Certified correlations of a spin-(3/2, ½, ½) Heisenberg strip with three sites, two triangles and two pentagons per cell

Each cell n ∈ ℤ has spins aₙ, bₙ and cₙ of lengths 3/2, ½ and ½ (ħ = 1), and

H = Σₙ [−1.5 (aₙ·bₙ + aₙ·bₙ₊₁ + bₙ·aₙ₊₁ + bₙ·cₙ + cₙ·cₙ₊₁) + aₙ·aₙ₊₁].

Bound the mean of O = aₙ·bₙ₊₁, averaged over n, in every ground state, and then other correlations.

Bounds, including those on probabilities, are rounded outwards (lower ones down, upper ones up). Widths and probabilities come from the printed bounds.

The spectrum of O runs from −1.25 to 0.75. A matrix-product state of bond dimension χ = 48 has energy at most U = −4.4264 per cell. A ground state of H is a trial state for H + tΣₙO, so if that operator's energy is at least L(t), then t⟨O⟩ ≥ L(t) − U.

For t = 2, that operator is the sum of the translates of

K = −1.95 a₁·b₁ + 0.45 a₂·b₂ + a₁·a₂ + 0.5 a₁·b₂ − 1.5 b₁·a₂ − 0.45 b₁·c₁ − 1.05 b₂·c₂ − 1.5 c₁·c₂.

The lowest sectors of K begin at −4.505 for total spin 0, −4.562 for 1 and −4.5663 for 2. So ⟨O⟩ ≥ (−4.567 + 4.4264)/2 ≥ −0.071.

Averaged over translations, any state's density matrix on the consecutive sites b₁, c₁, a₂, b₂, c₂, a₃, b₃, c₃, a₄ (written b₁…a₄) has equal marginals on its first and last six spins. Minimizing the energy over all such matrices, at round values of t picked with hindsight from the optimization below, gives:

t | L(t) | ⟨O⟩
−5 | −8.000 | ≤ 0.715
−2 | −5.856 | ≤ 0.715
−1 | −5.182 | ≤ 0.756
0.5 | −4.312 | ≥ 0.228
1 | −4.110 | ≥ 0.316
2 | −4.254 | ≥ 0.086

With t optimized for each side, and shown rounded, the interval closes as follows. Each row rests on separate certificates, which are not printed. Widths are fractions of the operator's spectral range.

best cluster tried of each length, by L(0) | L(0) | best t (lower, upper) | ⟨O⟩ | width | time
a₁…c₂ | −4.942 | 1.6, −22 | −0.048 to 0.749 | 40% | 0.2 s
a₁…a₃ | −4.630 | 1.157, −4.781 | 0.281 to 0.727 | 22% | 0.4 s
a₁…b₃ | −4.582 | 1.06, −3.4 | 0.307 to 0.719 | 21% | 1 s
b₁…a₄ | −4.571 | 1.0283, −3.0 | 0.317 to 0.711 | 20% | 4 s

Without any U, b₁…a₄ allows −1.25 to 0.75; with U = −3.996 (χ = 1), −0.009 to 0.75; with U = −4.359 (χ = 2), 0.255 to 0.729; with U = −4.397 (χ = 4), 0.289 to 0.720.

The same method bounds other means. The last two columns, from the density matrix that gives L(0) and from the trial state, are uncertified.

operator | spectral range | proved on b₁…a₄ | width | at L(0) | trial state
aₙ·bₙ | 2 | −0.679 to 0.089 | 38% | −0.288 | −0.330
aₙ·aₙ₊₁ | 6 | −2.932 to −2.085 | 14% | −2.694 | −2.547
aₙ·bₙ₊₁ | 2 | 0.317 to 0.711 | 20% | 0.559 | 0.577
bₙ·cₙ | 1 | 0.060 to 0.25 | 19% | 0.209 | 0.191
cₙ·cₙ₊₁ | 1 | 0.087 to 0.25 | 16% | 0.236 | 0.237
cₙ·aₙ₊₁ | 2 | −0.132 to 0.511 | 32% | 0.224 | 0.233
aₙ·cₙ | 2 | −0.374 to 0.394 | 38% | 0.063 | 0.034
cₙ·bₙ₊₁ | 1 | −0.101 to 0.249 | 35% | 0.154 | 0.129
bₙ·bₙ₊₁ | 1 | −0.337 to 0.232 | 57% | 0.037 | −0.037

These averages over n have consequences. The spins aₙ and bₙ add up to 1 with mean probability 33.0 to 71.5%. The spins aₙ and bₙ₊₁ add up to 1 with mean probability 1.9 to 21.7%. The signs of ⟨aₙ·bₙ⟩, ⟨cₙ·aₙ₊₁⟩, ⟨aₙ·cₙ⟩, ⟨cₙ·bₙ₊₁⟩ and ⟨bₙ·bₙ₊₁⟩ stay open.